Two-dimensional H in a trap and in an electric field of 8: finding a lower bound with a short, complete proof

An electron moves in the xz plane at distance r from a nucleus of charge 1 fixed at the origin. A harmonic trap of frequency 4 is centred on the origin. An electric field of 8 is parallel to z. E is the ground-state energy. In atomic units
  H = −∇²/2 + V, with V = −1/r + 8z + 8r².
A large variational calculation gives a computed E, which guides the searches but is not used in the proofs. The task is to prove a lower bound without a basis set, and to find an upper bound.

The configurations are |z| ≤ r. The lowest state is unique and has no nodes, so it is a function of r and z. With Δ = ∇²,
  |∇r|² = 1, |∇z|² = 1, ∇r·∇z = z/r, Δr = 1/r, Δz = 0.

The local energy of φ = exp(−S) is
  W = Hφ/φ = V + ΔS/2 − |∇S|²/2.
For any state ψ of this form, integration by parts gives ⟨ψ|H − W|ψ⟩ = ∫|∇ψ − ψ∇φ/φ|²/2 ≥ 0, so E ≥ inf W (Barta's inequality). Here S must be finite inside the region. It may have cusps, but no kink across a line, which would add a delta function to W. To be checked by hand, the proof must be short, so allow at most 15 terms in the numerator of W minus a constant, as one fraction in r and z. Limits are for ε → 0⁺. Proved bounds are rounded outwards.

A beam search adds simple terms to S one at a time, within that limit, with constants sized from the variational calculation. At each step it keeps up to three forms of S, judged by their gap to the computed E and the length of the numerator, and in all it tries about 50. The steps below retrace the winning form, and show in hindsight that all but the last fall short of the final bound. Each new term is compared with others that are picked afterwards, from those that do clearly worse, or from the best few of those that are too long for the search.

Start with S = αr + βz, for which
  W = (α − 2)/(2r) − α²/2 − β²/2 − αβz/r + 8z + 8r².
A search over simple configurations finds a few that bound inf W from above.
  At r = 0.4, z = −0.4 (along −z), W is W₁ = −α²/2 + αβ − β²/2 + 5α/4 − 221/50.
  At r = 0.2, z = 0.2 (along +z), W is W₂ = −α²/2 − αβ − β²/2 + 5α/2 − 77/25.
So inf W ≤ 2W₁/3 + W₂/3 = −α²/2 + αβ/3 − β²/2 + 5α/3 − 298/75 = −2893/1200 − (3α − β − 5)²/18 − (8β − 5)²/144. Whatever the coefficients, that is at most −2.4.

Some candidates for a term γf, with all the coefficients optimized (computed):
  f | terms in the numerator | best γ | inf W
  r² − z² | 8 | 0.63 | −2.21
  z²/(1 + r)² | 28 | −0.75 | −2.42
  z³/r² | 11 | −0.016 | −2.70
  z³/(0.2 + r) | 28 | 0.34 | −2.61
The winning form has f = r² − z², for which Δf = 2, so that S = αr + βz + γ(r² − z²) and
  W = (α − 2)/(2r) + γ + 8z + 8r² − (α + 2γr)²/2 − (β − 2γz)²/2 − z(α + 2γr)(β − 2γz)/r.
A search over simple configurations finds a few that bound inf W from above.
  At r = 0.5, z = −0.3 (at 127° to +z), W is W₁ = −α²/2 + 3αβ/5 − 16αγ/25 − β²/2 − 8γ²/25 + α + γ − 12/5.
  At r = 0.1, z = 0.1 (along +z), W is W₂ = −α²/2 − αβ − β²/2 + 5α + γ − 228/25.
So inf W ≤ 3W₁/4 + W₂/4 = −α²/2 + αβ/5 − 12αγ/25 − β²/2 − 6γ²/25 + 2α + γ − 102/25 = −599/300 − (25α − 5β + 12γ − 50)²/1250 − (60β + 6γ − 25)²/7500 − 3γ²/25. Whatever the coefficients, that is at most −1.99.

Some candidates for a term δf, with all the coefficients optimized (computed):
  f | terms in the numerator | best δ | inf W
  z²/r | 13 | −0.022 | −2.19
  z² | 8 | 0.52 | −2.07
  z³/r² | 16 | −0.016 | −2.18
  ln(0.3 + r + z) | 20 | −0.11 | −1.99
The winning form has f = z², for which Δf = 2, so that S = αr + βz + γ(r² − z²) + δz² and
  W = (α − 2)/(2r) + γ + δ + 8z + 8r² − (α + 2γr)²/2 − (β − 2γz + 2δz)²/2 − z(α + 2γr)(β − 2γz + 2δz)/r.
A search over simple configurations finds a few that bound inf W from above.
  At r = 0.1, z = 0.1 (along +z), W is W₁ = −α²/2 − αβ − αδ/5 − β²/2 − βδ/5 − δ²/50 + 5α + γ + δ − 228/25.
  At r = 0.4, z = −0.4 (along −z), W is W₂ = −α²/2 + αβ − 4αδ/5 − β²/2 + 4βδ/5 − 8δ²/25 + 5α/4 + γ + δ − 221/50.
  At r = 0.7, z = −0.5 (at 136° to +z), W is W₃ = −α²/2 + 5αβ/7 − 24αγ/35 − 5αδ/7 − β²/2 + βδ − 12γ²/25 − δ²/2 + 5α/7 + γ + δ − 264/175.
So inf W ≤ W₁/3 + W₂/6 + W₃/2 = −α²/2 + 4αβ/21 − 12αγ/35 − 39αδ/70 − β²/2 + 17βδ/30 − 6γ²/25 − 31δ²/100 + 125α/56 + γ + δ − 1903/420, which is concave. Whatever the coefficients, that is at most −1.81.

Some candidates for a term ηf, with all the coefficients optimized (computed):
  f | terms in the numerator | best η | inf W
  ln(0.5 + r) | 14 | 1.4 | −2.01
  ln(0.3 + z²) | 20 | −0.12 | −1.98
  ln(0.3 + r + z) | 20 | −0.079 | −1.88
  rz | 10 | 0.59 | −1.72
The winning form has f = rz, for which Δf = 3z/r, so that S = αr + βz + γ(r² − z²) + δz² + ηrz.
The optimum has α ≈ 2.00, β ≈ 1.02, γ ≈ 1.15, δ ≈ 0.973 and η ≈ 0.586. To leave room to round the coefficients, aim for E ≥ −1.8.

Round the coefficients to fractions one at a time, optimizing the rest again. Repeat with larger denominators, and keep the shortest proof found. With S = 2r + z + 7(r² − z²)/6 + z² + 7rz/12,
  ∂S/∂r = 2 + 7r/3 + 7z/12
  ∂S/∂z = 1 + 7r/12 − z/3
  ΔS = 2/r + 13/3 + 7z/(4r)
Multiply W + 1.8 by D = 1440r, which is positive, one part at a time:
  D(V + 1.8) = −1440 + 2592r + 11520rz + 11520r³
  DΔS/2 = 1440 + 3120r + 1260z
  D|∇S|²/2 = 5r(24 + 28r + 7z)² + 10z(12 + 7r − 4z)(24 + 28r + 7z) + 5r(12 + 7r − 4z)²
    = 3600r + 2880z + 7560r² + 6240rz − 120z² + 4165r³ + 3640r²z − 305rz² − 280z³
  N = D(W + 1.8) = 2112r − 1620z − 7560r² + 5280rz + 120z² + 7355r³ − 3640r²z + 305rz² + 280z³
W is lowest near r = 0.58, z = −0.58, so try simple squares, including some that are small there, along with factors that can't be negative in any configuration, and choose among them by linear programming:
  N = 100(3 − 5r)²(r − z) + 40(4 − 7r)²(r − z) + 25r(4 − 9r − 2z)² + 15(4 − 9r − 2z)²(r − z)/2 + 5(16 + 8r + 103r² + 124z²)(r + z)/2 + 12r + 5r³ + 135rz²
In the final forms, every term is a product of squares and of factors that are nonnegative in the allowed ranges, so W ≥ −1.8 everywhere, and E ≥ −1.8.

For an upper bound, try ψ = P exp(−S), with S = αr and P a polynomial. With the parameters optimized (computed), a constant polynomial gives −0.170. Add up to three more terms, one at a time, for as long as each closes at least 5% of the gap to the computed E and leaves the working short.
For the first of them, eight candidates are tried. The best, and a few of those that do clearly worse, would give:
  rz²: −0.234
  r: −0.382
  rz: −0.580
  z: −0.911
Keep z.
The other seven are tried for the next term, and are listed in the same way:
  r³: −0.931
  r²: −0.925
  r: −0.979
  r²z: −0.958
Keep r.
The other six are tried for the next term, and are listed in the same way:
  r³: −1.045
  z²: −0.983
  rz: −1.082
Keep rz.

Take S = 4r and P = 2 − 2z + 5r − 6rz. By the variational principle E ≤ ⟨WP² + |∇P|²/2⟩/⟨P²⟩, where ⟨X⟩ is the mean of X with weight exp(−2S). Here
  W = V + ΔS/2 − |∇S|²/2 = 1/r − 8 + 8z + 8r²
  P² = 4 + 20r − 8z + 25r² − 44rz + 4z² − 60r²z + 24rz² + 36r²z²
  |∇P|²/2 = 29/2 − 10z/r + 12r + 12z²/r − 60z + 18r² + 54z²
Averaged over directions, z → 0, z² → r²/2 and z³ → 0. The radial integral has the weight r, with r from 0 to ∞. Every integrand is then a polynomial times an exponential, and ∫rⁿ exp(−kr) = n!/kⁿ⁺¹.
With the exact means, ⟨P²⟩ = 3231/256 and ⟨WP² + |∇P|²/2⟩ ≈ −13.606, which proves E ≤ −1.078.

Together, −1.8 ≤ E ≤ −1.078, a window of 0.722.